First stop band of a dielectric stack of three layers

An infinite stack of period 1 has thicknesses d = 0.3, 0.4 and 0.3 and permittivities ε = 6, 12 and 2. Let ν be the period over the vacuum wavelength, and λ = (2πν)². At normal incidence −(p u′)′ = λ w u, with p = 1 and w = ε. Bound the edges ν₁ and ν₂ of the first gap.

Bounds are rounded outwards (lower ones down, upper ones up). Percentages come from the printed numbers, and those after “at least” are rounded down.

The edges are the two lowest antiperiodic eigenvalues λⱼ = 1/xⱼ, and by Hadamard's theorem the period's transfer matrix has (2 + tr T)/4 = Π(1 − λxⱼ). A layer with r = d/p, m = wd and φ² = λrm multiplies (u, pu′) by [[cos φ, r sin φ/φ], [−λm sin φ/φ, cos φ]]. The running product T is a power series with exact rational coefficients, shown here cut short and rounded:

through layer | r | m | T₁₁ | T₁₂ | T₂₁ | T₂₂
1 | 0.3 | 1.8 | 1 − 0.27λ + 0.01215λ² | 0.3 − 0.027λ | −1.8λ + 0.162λ² | 1 − 0.27λ + 0.01215λ²
2 | 0.4 | 4.8 | 1 − 1.95λ + 0.72015λ² | 0.7 − 0.551λ | −6.6λ + 4.722λ² | 1 − 2.67λ + 1.0154λ²
3 | 0.3 | 0.6 | 1 − 4.02λ + 2.373λ² | 1 − 1.424λ | −7.2λ + 6.504λ² | 1 − 3.18λ + 1.6002λ²

The full, unrounded product has
(2 + tr T)/4 ≈ 1 − 1.8 λ + 0.9933000 λ² − 0.2168544 λ³ + 0.02521025 λ⁴ − 0.001818322 λ⁵ + …

The xⱼ are the Green's operator's eigenvalues, all positive, and Newton's identities give its traces sₙ = Σ xⱼⁿ:
s₁ = Σr Σm/4 = 1×7.2/4 = 1.8
s₂ ≈ 1.8 s₁ − 0.9933000 × 2 ≈ 1.253400
s₃ ≈ 1.8 s₂ − 0.9933000 s₁ + 0.2168544 × 3 ≈ 1.118743
s₄ ≈ 1.8 s₃ − 0.9933000 s₂ + 0.2168544 s₁ − 0.02521025 × 4 ≈ 1.058232
s₅ ≈ 1.8 s₄ − 0.9933000 s₃ + 0.2168544 s₂ − 0.02521025 s₁ + 0.001818322 × 5 ≈ 1.029089

Since x₁ ≤ s₁, ν₁ ≥ 0.118 (Lyapunov, Krein). The ratio sₙ/sₙ₋₁ bounds x₁ from below, being a weighted mean of the xⱼ. Likewise the roots of (s₃ − xs₂)(s₅ − xs₄) = (s₄ − xs₃)² are Ritz values, and bound x₁ and x₂ from below. From these s₂ to s₅, x² − 1.41668x + 0.420191 ≈ 0, so x₁ ≥ 0.99391 and x₂ ≥ 0.422. Each leaves less of s₅ for the other: x₁⁵ + x₂⁵ ≤ s₅, with x₂ ≤ x₁, gives x₁ ≤ 1.00313 and x₂ ≤ 0.569. The exact traces confirm all four. Without rounding, in terms of ν = 1/(2π√x), and ending at other traces, against a true gap of about 0.06838 (uncertified, from the roots of 2 + tr T):

last trace | ν₁ | ν₂ | share of the gap proved
1 | ≥ 0.118 | ≥ 0.167 | none
2 | [0.150, 0.191] | ≥ 0.178 | none
3 | [0.156, 0.169] | ≥ 0.184 | 21.9%
4 | [0.1580, 0.1626] | [0.193, 0.380] | 44.5%
5 | [0.15890, 0.15965] | [0.211, 0.245] | 75.1%
6 | [0.159116, 0.159182] | [0.2235, 0.2301] | 94.1%
7 | [0.1591367, 0.1591421] | [0.2267, 0.2280] | 98.8%
8 | [0.1591384, 0.1591389] | [0.22739, 0.22759] | 99.8%
9 | [0.1591386, 0.1591387] | [0.227497, 0.227530] | 99.97%

Nine traces take 18 ms and forbid 0.1591387 < ν < 0.227497, a band 35% as wide as its central frequency. By their upper bounds, the two edges supply at least 55% and 27% of s₁, and 89% and 10% of s₃. The travel time is Σ√(rm) ≈ 0.735 + 1.39 + 0.424, so Bragg's condition gives ν ≈ 0.196, inside the gap.